Weighted cluster bounds for the extended Hubbard model on the face-centred cubic lattice at n = 13/8

Spin-½ electrons move on an infinite three-dimensional lattice. The bond vectors, in the lattice basis, are (1,0,0), (0,1,0), (0,0,1), (1,0,−1), (1,−1,0), (0,1,−1). Each site has twelve bonds.

  H = Σ_bonds [−t T_ij + V n_i n_j] + Σ_sites U d_i,

with T_ij = Σ_σ (c†_iσ c_jσ + h.c.), n_i = n_i↑ + n_i↓ and d_i = n_i↑ n_i↓. Here t = 1, V = 2 and U = 12. There are n = 13/8 electrons per site, and e is the ground-state energy per site. How well do clusters of 2 to 8 sites bound e from below?

Bounds are rounded outwards (lower ones down, upper ones up), and levels are rounded down unless marked “about”; a tiny safety margin can shift even round values. Unless stated otherwise, gaps and percentages come from the printed numbers.

Single bonds. Sharing each site's terms equally among its bonds writes H as a sum of two-site operators h.
  6 per cell: h = −T_12 + 2 n_1 n_2 + (d_1 + d_2). Its covalent and even ionic singlets form [[2, −2], [−2, 1]]. With N = 0 to 4 electrons the lowest levels are 0, −1, 1.5 − 0.5√17 ≥ −0.5616, 4 and 10.
A bond holds N = 13/4 on average, and the cheapest mixture has N = 3 and 4, with weights 3/4 and 1/4, so e ≥ 6 × [3/4 × (4) + 1/4 × (10)] = 33.0000.

Upper bounds come from trial states. Uncorrelated sites, filled at random so as to minimize just the on-site terms, have energy 39.1875. A Hartree–Fock state in a doubled cell (local spins up to 0.32, a net spin of 0.19 per site, densities that differ by up to 0.52 on equivalent sites) gives e ≤ 37.9260. Separate rods holding 13/24 of the bonds, in matrix-product states of bond dimension 50, give e ≤ 38.1712. A gap is the distance from a lower bound to 37.9260, relative to the energy 39.1875 − 37.9260 = 1.2615 gained over the uncorrelated sites.

Anderson's clusters. Averaging a ground state over the lattice's symmetries keeps its energy and gives equivalent terms equal means. So if a cluster operator h has the same total coefficient, for each type of term, as one cell of H − μ Σ n_i, then e − 1.625μ = ⟨h⟩, which is at least the lowest level λ of h over all sectors of particle number and Sᶻ. Each bound has its own best μ, and a cluster's means refer to a mixture of the lowest states of h with the right density. The table gives the lower bound on e when each total is shared equally, and when the shares are optimized. Sites are named by position, so 100 is the site at (1,0,0).
row | sites | shape | bonds | largest sector | equal weights | optimized | gap | seconds
(a) | 000 001 010 | triangle | 3 | 9 | 35.7499 | 35.7499 | 173% | <0.1
(b) | 000 001 010 100 | complete graph | 6 | 36 | 36.9999 | 36.9999 | 73% | <0.1
(c) | 010 011 100 101 110 | four triangles | 8 | 100 | 34.0994 | 36.3068 | 128% | 0.1
(d) | 001 002 010 011 101 | five triangles | 8 | 100 | 33.2060 | 36.9999 | 73% | 0.2
(e) | 001 010 011 100 101 110 | eight triangles | 12 | 400 | 36.4522 | 36.4522 | 117% | 0.3
(f) | 011 012 021 101 110 111 | eight triangles | 11 | 400 | 31.9660 | 37.0298 | 71% | 0.4
(g) | 001 002 010 011 100 101 110 | eleven triangles | 15 | 1225 | 35.1617 | 37.0146 | 72% | 2
(h) | 011 012 020 021 101 110 111 | ten triangles | 14 | 1225 | 31.6824 | 37.0469 | 70% | 2
(i) | 002 003 011 012 101 102 110 111 | 14 triangles | 18 | 4900 | 35.3053 | 37.0281 | 71% | 6
(j) | 010 011 012 020 021 101 110 111 | 13 triangles | 17 | 4900 | 30.7464 | 37.1099 | 65% | 13
With equal weights (c), (d), (e), (f), (g), (h), (i) and (j) each lose to some smaller cluster. Optimized, (f) with 6 sites beats every equal-weight row. At equal size, optimized (f) beats (e), (h) beats (g) and (j) beats (i) despite having fewer bonds.

Number the sites as listed, from 1. Row (c) has bonds 12 13 15 24 25 34 35 45. Its optimized weights, at μ = 55.76, round to
  h = −1.96(T_12 + T_13 + T_24 + T_34)/4 − 4.04(T_15 + T_25 + T_35 + T_45)/4 + 7.71(d_1 + d_2 + d_3 + d_4)/4 + 4.29 d_5 + 2.27(n_1 n_2 + n_1 n_3 + n_2 n_4 + n_3 n_4)/4 + 9.73(n_1 n_5 + n_2 n_5 + n_3 n_5 + n_4 n_5)/4 − 33.46(n_1 + n_2 + n_3 + n_4)/4 − 22.3 n_5.
With 0, 1, 2, … electrons the lowest levels are about 0.00, −22.61, −41.02, −45.21, −48.80, −51.28, −53.35, −54.19, −54.307, −54.302, −51.52. The proved minimum gives e ≥ −54.3066 + 55.76 × 1.625 = 36.3034. A separate certificate, not shown, has less rounded coefficients, and its own minimum over all particle numbers gives 36.3068.

Row (d) has bonds 12 13 14 15 24 25 34 45. Its optimized weights, at μ = 56, round to
  h = −4(T_12 + T_15 + T_24 + T_45)/4 − T_14 − T_25 + 4.65(d_1 + d_4)/2 + 4.71(d_2 + d_5)/2 + 2.64 d_3 + 8(n_1 n_2 + n_1 n_5 + n_2 n_4 + n_4 n_5)/4 + 2 n_1 n_4 + 2 n_2 n_5 − 26.65(n_1 + n_4)/2 − 26.71(n_2 + n_5)/2 − 2.64 n_3.
The levels are about 0.00, −16.34, −30.60, −38.87, −45.12, −49.36, −52.00, −54.000, −54.000, −54.000, −52.00. The proved minimum gives e ≥ −54.0001 + 56 × 1.625 = 36.9999.

Row (f) has bonds 12 13 14 15 16 23 26 36 45 46 56. Its optimized weights, at μ = 56.3, round to
  h = −4.13(T_12 + T_13 + T_14 + T_15 + T_26 + T_36 + T_46 + T_56)/8 − 0.95 T_16 − 0.92(T_23 + T_45)/2 + 5.78(d_1 + d_6)/2 + 6.22(d_2 + d_3 + d_4 + d_5)/4 + 7.43(n_1 n_2 + n_1 n_3 + n_1 n_4 + n_1 n_5 + n_2 n_6 + n_3 n_6 + n_4 n_6 + n_5 n_6)/8 + 2.29 n_1 n_6 + 2.28(n_2 n_3 + n_4 n_5)/2 − 28(n_1 + n_6)/2 − 28.3(n_2 + n_3 + n_4 + n_5)/4.
The levels are about 0.00, −15.23, −28.02, −36.38, −42.30, −46.34, −49.86, −52.15, −53.72, −54.465, −54.470, −54.450, −52.60. The proved minimum gives e ≥ −54.4701 + 56.3 × 1.625 = 37.0174. A separate certificate with less rounded coefficients gives 37.0298.

Row (h) has bonds 12 13 14 15 16 17 24 27 34 36 47 56 57 67. In its certificate, at μ = 55.95, h is the sum over rows of the coefficient times the average of the operators.
operators | equal share | mean at equal shares (uncertified) | optimized coefficient, rounded
T_ij, total −6:
  T_12, T_15 | 1/7 | 0.26 | −1.03
  T_13 | 1/14 | 0.31 | −0.1
  T_14, T_16 | 1/7 | 0.40 | −1.05
  T_17 | 1/14 | 0.59 | −0.93
  T_24, T_56 | 1/7 | −0.05 | −0.85
  T_27, T_57 | 1/7 | 0.07 | −0.95
  T_34, T_36 | 1/7 | −0.02 | −0.1
  T_47, T_67 | 1/7 | 0.19 | −0.99
d_i, total 12:
  d_1 | 1/7 | 0.004 | 3.18
  d_2, d_5 | 2/7 | 0.99 | 2.16
  d_3 | 1/7 | 0.99 | 0.86
  d_4, d_6 | 2/7 | 0.95 | 3.33
  d_7 | 1/7 | 0.39 | 2.47
n_i n_j, total 12:
  n_1 n_2, n_1 n_5 | 1/7 | 0.26 | 1.77
  n_1 n_3 | 1/14 | 0.25 | 0.44
  n_1 n_4, n_1 n_6 | 1/7 | 0.24 | 2.28
  n_1 n_7 | 1/14 | 0.14 | 2.05
  n_2 n_4, n_5 n_6 | 1/7 | 3.87 | 1.88
  n_2 n_7, n_5 n_7 | 1/7 | 2.74 | 1.61
  n_3 n_4, n_3 n_6 | 1/7 | 3.87 | 0.37
  n_4 n_7, n_6 n_7 | 1/7 | 2.69 | 1.6
n_i, total −55.95:
  n_1 | 1/7 | 0.13 | −15.16
  n_2, n_5 | 2/7 | 1.99 | −11.85
  n_3 | 1/7 | 1.99 | −2.2
  n_4, n_6 | 2/7 | 1.95 | −14.52
  n_7 | 1/7 | 1.38 | −12.22
The levels are about 0.00, −15.62, −28.43, −36.32, −42.03, −45.81, −49.05, −51.16, −52.52, −53.31, −53.878, −53.882, −53.878, −53.82, −51.90. The proved minimum gives e ≥ −53.8820 + 55.95 × 1.625 ≥ 37.0367. A separate certificate with less rounded coefficients gives 37.0469. Equal weights let ⟨n_3 n_4⟩ exceed ⟨n_1 n_7⟩ by 3.73, and the optimum brings both to about 2.58.

Reweighting (h) gains 5.3645, or 86% of its gap at equal weights. By the unrounded bounds of separate runs, reweighting only n_i gives 93% of that gain, only n_i n_j gives 90%, only d_i gives 83% and only T_ij gives 13%. Reweighting all but n_i gives 96%, all but n_i n_j gives 98%, all but d_i gives over 99% and all but T_ij gives 94%.

The gap 0.8791 of (h) splits among the terms of H by the difference of their uncertified means:
term | coefficient per site | mean in the bound | in the best trial state | part of the gap
T_ij | −6 | 0.24731 | 0.14779 | 0.597
d_i | 12 | 0.62665 | 0.62500 | −0.020
n_i n_j | 12 | 2.58425 | 2.60939 | 0.302

Result: 37.1099 ≤ e ≤ 37.9260, a gap of 65%. The lower bound comes from row (j), by a separate certificate that is not shown.